Forces and potentials from energy bounds for ¹Σ⁺ and ³Σ⁺ in FHe⁹⁺ at R = 0.6 bohr

Two electrons move in the continuum around fixed nuclei: F and He are a distance R apart, where R = 0.6. In atomic units Ĥ = h₁ + h₂ + 1/r₁₂, with h = −∇²/2 − 9/r_F − 2/r_He. Energies omit the nuclear repulsion, 18/0.6 = 30. The point group is C∞v, of whose rotations about the z axis only multiples of 45° are used to sort the states. In each of the sectors ¹Σ⁺ (totally symmetric) and ³Σ⁺, the levels are E₀ ≤ E₁ ≤ …, with each multiplet counted once. What does an enclosure of E₀ prove about the exact state?

Bounds are rounded outwards (lower ones and ρ down, upper ones up), and the factor 2λ + 2c − s is rounded up. Relative widths come from the printed numbers.

Certified lower bounds on the levels of h include −43.850 (1σ), −15.381 (2σ), −12.210 (3σ) and −7.495 (4σ). Their sums bound the levels of Ĥ, as the repulsion is positive. Bazley's projection, 1/r₁₂ ≥ (Q r₁₂ Q)⁻¹ with Q spanned by the pairs of 28 orbitals, restores part of it:

sector | some low configurations without repulsion | Bazley's E₀ ≥ | Bazley's E₁ ≥
¹Σ⁺ | (1σ)² −87.700, 1σ 2σ −59.231, 1σ 3σ −56.060 | −82.622 | −57.090
³Σ⁺ | 1σ 2σ −59.231, 1σ 3σ −56.060, 1σ 4σ −51.345 | −57.341 | −54.263

A normalized ψ of K correlated Gaussians has λ = ⟨Ĥ⟩ and r = (Ĥ − λ)ψ. Even with half its kinetic energy, h is certified to stay above −87. So with T the electrons' kinetic energy and any s > 0, Ĥ + c ≥ (T + s)/2 for c = 174 + s/2. Given ρ ≤ E₁ and μ ≥ ⟨r|(Ĥ + c)⁻¹|r⟩, the weighted Temple inequality bounds λ − E₀ by ε = μ(ρ + c)/(ρ − λ). Where Bazley's bound on E₀ is closer, ε is the distance to that. The part χ of ψ orthogonal to the exact state lies above ρ and has ⟨χ|Ĥ − E₀|χ⟩ ≤ ε, so ‖χ‖² ≤ b = ε/(ρ − λ) and ⟨χ|T|χ⟩ ≤ τ = 2ε + (2λ + 2c − s)b. By hydrogen's inequality ⟨χ|1/r|χ⟩ ≤ ‖χ‖‖∇χ‖, its 1/r₁₂ is at most √(bτ), and its Σ1/r over both electrons twice that. For an operator A ≥ 0, √⟨A⟩ obeys the triangle inequality, so the exact mean lies between the two values (√⟨ψ|A|ψ⟩ ± √⟨χ|A|χ⟩)², once the larger is divided by 1 − b. Each step is rounded outwards, with μ covering the rounding of λ, and each ± has one more unit in its last digit for the rounding of the root before it.

¹Σ⁺ has ρ = −57.09, s = 50 and c = 199. Some smaller bases give:

K | λ | μ | ε | b | τ | √(T in ψ) ± √τ | exact T
16 | −82.2233 | 0.00933 | 0.0527 | 0.00210 | 0.491 | 8.686 ± 0.702 | [63, 89]
32 | −82.22705 | 0.000930 | 0.00526 | 0.000210 | 0.0491 | 8.686 ± 0.223 | [71.6, 79.4]
64 | −82.227371 | 4.52×10⁻⁵ | 0.000256 | 1.02×10⁻⁵ | 0.00239 | 8.6860 ± 0.0490 | [74.5, 76.4]

At K = 128 (12 s), λ = −82.2273867 and μ = 4.07×10⁻⁶. Rounding up, ε = 0.0000230, b = 0.0000230/25.1373867 = 9.15×10⁻⁷, τ = 2·0.0000230 + 183.55·9.15×10⁻⁷ = 0.000214 and √(bτ) = 1.40×10⁻⁵.

A | mean in ψ | its root ± √(bound in χ) | exact mean | relative width
T | 75.44696 | 8.6860 ± 0.0148 | [75.18, 75.71] | 0.70%
1/r₁₂ | 5.307355 | 2.30377 ± 0.00376 | [5.290, 5.325] | 0.66%
Σ1/r_F | 17.361445 | 4.16671 ± 0.00531 | [17.317, 17.406] | 0.51%
Σ1/r_He | 3.364348 | 1.83422 ± 0.00531 | [3.344, 3.384] | 1.2%

³Σ⁺ has ρ = −54.27, s = 50 and c = 199. Some smaller bases give:

K | λ | μ | ε | b | τ | √(T in ψ) ± √τ | exact T
32 | −57.314 | 0.0122 | 0.027 | 0.00887 | 2.13 | 7.12 ± 1.47 | [31, 75]
64 | −57.3197 | 0.000910 | 0.0213 | 0.00699 | 1.68 | 7.12 ± 1.31 | [33, 72]
128 | −57.32012 | 8.40×10⁻⁵ | 0.00399 | 0.00131 | 0.314 | 7.117 ± 0.562 | [42, 60]

At K = 256 (40 s), λ = −57.320152 and μ = 2.08×10⁻⁵. Rounding up, ε = 0.000987, b = 0.000987/3.050152 = 0.000324, τ = 2·0.000987 + 233.36·0.000324 = 0.0776 and √(bτ) = 0.00502.

A | mean in ψ | its root ± √(bound in χ) | exact mean | relative width
T | 50.6510 | 7.117 ± 0.280 | [46.7, 54.8] | 16%
1/r₁₂ | 1.85439 | 1.3618 ± 0.0710 | [1.66, 2.06] | 22%
Σ1/r_F | 11.1508 | 3.339 ± 0.102 | [10.4, 11.9] | 13%
Σ1/r_He | 4.7344 | 2.176 ± 0.102 | [4.30, 5.20] | 19%

The total energy E is E₀ ∈ [λ − ε, λ] plus the centres' own 30. The virial theorem gives the force on a uniform stretch, −R dE/dR = E + ⟨T⟩:

state | E | E + ⟨T⟩ | dE/dR | the frame tends to
¹Σ⁺ | [−52.2275, −52.2273] | [22.9525, 23.4827] | [−39.14, −38.25] | expand
³Σ⁺ | [−27.3212, −27.3201] | [19.3788, 27.4799] | [−46, −32] | expand

The exact means are ordered as follows.
T: ³Σ⁺ < ¹Σ⁺
1/r₁₂: ³Σ⁺ < ¹Σ⁺
Σ1/r_F: ³Σ⁺ < ¹Σ⁺
Σ1/r_He: ¹Σ⁺ < ³Σ⁺